Weighted cluster bounds for the Hubbard model on the sawtooth chain at n = 1

Spin-½ electrons move on an infinite one-dimensional lattice with sites A and B in each cell. Each cell's bonds, with the far end's cell offset in brackets, are of two types:
  α (base): A–A(1), with t = 1
  β (teeth): A–B, B–A(1), with t = 1.5
Coordination numbers are 4 for A, and 2 for B.

  H = −Σ_bonds t T_ij + Σ_sites U d_i,

with T_ij = Σ_σ (c†_iσ c_jσ + h.c.), n_i = n_i↑ + n_i↓ and d_i = n_i↑ n_i↓. Here U = 6. There is n = 1 electron per site, and e is the ground-state energy per site. How well do clusters of 2 to 8 sites, and stars, bound e from below?

Bounds are rounded outwards (lower ones down, upper ones up), and levels are rounded down unless marked “about”. Unless stated otherwise, gaps and percentages come from the printed numbers.

Single bonds. Sharing each site's terms equally among its bonds writes H − μ Σ n_i, with μ = 3, as a sum of two-site operators h.
  α, 1 per cell (1 = A, 2 = A): h = −T_12 + 1.5(d_1 + d_2) − 0.75(n_1 + n_2). Its covalent and even ionic singlets form [[−1.5, −2], [−2, 0]]. With N = 0 to 4 electrons the lowest levels are 0, −1.75, −0.75 − 0.25√73 ≥ −2.8861, −1.75 and 0.
  β, 2 per cell (1 = A, 2 = B): h = −1.5 T_12 + 1.5 d_1 + 3 d_2 − 0.75 n_1 − 1.5 n_2. Its covalent and even ionic singlets form [[−2.25, −3], [−3, 0]]. The levels are 0, −1.125 − 0.375√17 ≥ −2.6712, −1.125 − 0.375√73 ≥ −4.3291, −1.125 − 0.375√17 ≥ −2.6712 and 0.
A cell has ⟨Σ n_i⟩ = 2, so e ≥ [−2.8861 + 2 × (−4.3291) + 3 × 2]/2 ≥ −2.7722.

Stars. Give each site its own terms, with μ = 3, and half of each of its bonds. Its neighbours then enter through a single orbital 2, with hopping ½√(Σt²).
  A: Σt² = 2 × 1² + 2 × 1.5², so h = −√1.625 T_12 + 6 d_1 − 3 n_1, with lowest levels 0, −1.5 − 0.25√62 ≥ −3.4686, −1.5 − 0.5√35 ≥ −4.4581, −1.5 − 0.25√62 ≥ −3.4686 and 0 for N = 0 to 4.
  B: Σt² = 2 × 1.5², so h = −√1.125 T_12 + 6 d_1 − 3 n_1, with lowest levels 0, −1.5 − 0.75√6 ≥ −3.3372, −1.5 − 1.5√3 ≥ −4.0981, −1.5 − 0.75√6 ≥ −3.3372 and 0 for N = 0 to 4.
So e ≥ [−4.4581 − 4.0981 + 3 × 2]/2 = −1.2781.

Upper bounds come from trial states. Uncorrelated sites, filled at random so as to minimize just the on-site terms, have energy 0. A Hartree–Fock state (local spins up to 0.37, hardly any net spin) gives e ≤ −0.7290. Matrix-product states of bond dimension 16 and 40 give e ≤ −0.9298 and −0.9310. A gap is the distance from a lower bound to −0.9310, relative to the energy 0.9310 gained over the uncorrelated sites.

Anderson's clusters. Averaging a ground state over the lattice's symmetries keeps its energy and gives equivalent terms equal means. So if a cluster operator h has the same total coefficient, for each type of term, as one cell of H − μ Σ n_i, then 2e − 2μ = ⟨h⟩, which is at least the lowest level λ of h over all sectors of particle number and Sᶻ. Each bound has its own best μ, and a cluster's means refer to a mixture of the lowest states of h with the right density. The table gives the lower bound on e when each total is shared equally, and when the shares are optimized. Sites are named by position, so B1 is site B of cell 1.
row | sites | shape | bonds | largest sector | equal weights | optimized | gap | seconds
(a) | A0 B0 A1 | triangle | 1α 2β | 9 | −1.1392 | −1.1392 | 22% | <0.1
(b) | A0 B0 A1 B1 | triangle, one dangling site | 1α 3β | 36 | −1.2841 | −1.0355 | 11% | 0.2
(c) | A0 B0 A1 B1 A2 | two triangles | 2α 4β | 100 | −1.0576 | −1.0060 | 8.1% | 0.2
(d) | A0 B0 A1 B1 A2 B2 | two triangles, one dangling site | 2α 5β | 400 | −1.1362 | −0.9868 | 6.0% | 0.8
(e) | A0 B0 A1 B1 A2 B2 A3 | three triangles | 3α 6β | 1225 | −1.0216 | −0.9679 | 4.0% | 1
(f) | A0 B0 A1 B1 A2 B2 A3 B3 | three triangles, one dangling site | 3α 7β | 4900 | −1.0761 | −0.9610 | 3.2% | 29
With equal weights (b), (d) and (f) each lose to some smaller cluster. Optimized, (c) with 5 sites beats every equal-weight row.

Number the sites as listed, from 1. Row (b) has bonds α 13, β 12 23 34. Its optimized weights, at μ = 4.33, round to
  h = −T_13 − 1.12 T_12 − 1.49 T_23 − 0.39 T_34 + 1.37 d_1 + 4.63 d_3 + 6.07 d_2 − 0.07 d_4 − 1.42 n_1 − 2.91 n_3 − 4.47 n_2 + 0.14 n_4.
With 0, 1, 2, … electrons the lowest levels are about 0.00, −5.87, −10.15, −10.739, −10.737, −10.730, −10.23, −8.50, −5.32. The proved minimum gives e ≥ [−10.7390 + 4.33 × 2]/2 = −1.0395. A separate certificate, not shown, has less rounded coefficients, and its own minimum over all particle numbers gives −1.0355.

Row (c) has bonds α 13 35, β 12 23 34 45. Its optimized weights, at μ = 3.82, round to
  h = −(T_13 + T_35)/2 − 1.1(T_12 + T_45)/2 − 1.9(T_23 + T_34)/2 + 1.13(d_1 + d_5)/2 + 4.87 d_3 + 6(d_2 + d_4)/2 − 0.93(n_1 + n_5)/2 − 2.89 n_3 − 3.82(n_2 + n_4)/2.
The levels are about 0.00, −4.05, −7.02, −8.72, −9.651, −9.652, −9.43, −9.01, −8.05, −6.25, −3.28. The proved minimum gives e ≥ [−9.6519 + 3.82 × 2]/2 ≥ −1.0060.

Row (d) has bonds α 13 35, β 12 23 34 45 56. Its optimized weights, at μ = 4.08, round to
  h = −0.43 T_13 − 0.57 T_35 − 0.4 T_12 − 0.68 T_23 − 0.93 T_34 − 0.81 T_45 − 0.18 T_56 + 0.51 d_1 + 3.57 d_3 + 1.92 d_5 + 2.27 d_2 + 3.72 d_4 + 0.01 d_6 − 0.48 n_1 − 2.33 n_3 − 1.27 n_5 − 1.63 n_2 − 2.5 n_4 + 0.05 n_6.
The levels are about 0.00, −3.86, −6.97, −8.73, −9.95, −10.116, −10.134, −10.096, −9.88, −9.30, −8.24, −6.65, −4.32. The proved minimum gives e ≥ [−10.1337 + 4.08 × 2]/2 ≥ −0.9869. A separate certificate with less rounded coefficients gives −0.9868.

Row (e) has bonds α 13 35 57, β 12 23 34 45 56 67. In its certificate, at μ = 3.86, h is the sum over rows of the coefficient times the average of the operators.
operators | equal share | mean at equal shares (uncertified) | optimized coefficient, rounded
T_ij on α bonds, total −1:
  T_13, T_57 | 2/3 | 0.17 | −0.42
  T_35 | 1/3 | 0.23 | −0.58
T_ij on β bonds, total −3:
  T_12, T_67 | 1/3 | 1.20 | −0.44
  T_23, T_56 | 1/3 | 0.97 | −0.93
  T_34, T_45 | 1/3 | 1.06 | −1.63
d_i on A, total 6:
  d_1, d_7 | 1/2 | 0.09 | 0.41
  d_3, d_5 | 1/2 | 0.13 | 5.59
d_i on B, total 6:
  d_2, d_6 | 2/3 | 0.12 | 2.7
  d_4 | 1/3 | 0.13 | 3.3
n_i on A, total −3.86:
  n_1, n_7 | 1/2 | 1.01 | −0.36
  n_3, n_5 | 1/2 | 0.99 | −3.5
n_i on B, total −3.86:
  n_2, n_6 | 2/3 | 0.99 | −1.66
  n_4 | 1/3 | 1.02 | −2.2
The levels are about 0.00, −3.47, −6.29, −7.55, −8.57, −9.30, −9.656, −9.656, −9.58, −9.43, −9.08, −8.27, −7.28, −5.48, −3.44. The proved minimum gives e ≥ [−9.6558 + 3.86 × 2]/2 = −0.9679. Equal weights let ⟨T_12⟩ exceed ⟨T_23⟩ by 0.23, and the optimum brings both to about 1.02.

Reweighting (e) gains 0.0537, or 59% of its gap at equal weights. By the unrounded bounds of separate runs, reweighting only T_ij gives 9% of that gain, only d_i gives 7% and only n_i gives 1%. Reweighting all but T_ij gives 26%, all but d_i gives 14% and all but n_i gives 20%.

The gap 0.0369 of (e) splits among the terms of H by the difference of their uncertified means:
term | coefficient per site | mean in the bound | in the best trial state | part of the gap
T_ij on α bonds | −0.5 | 0.35225 | 0.43931 | −0.0435
T_ij on β bonds | −1.5 | 1.02309 | 1.00418 | 0.0284
d_i on A | 3 | 0.12066 | 0.12620 | 0.0166
d_i on B | 3 | 0.12697 | 0.13874 | 0.0353
These approximate parts add up to 0.0368.

Result: −0.9610 ≤ e ≤ −0.9310, a gap of 3.2%. The lower bound comes from row (f), by a separate certificate that is not shown. The best mean-field energy found, −0.7290, is too high by 0.2020 to 0.2320.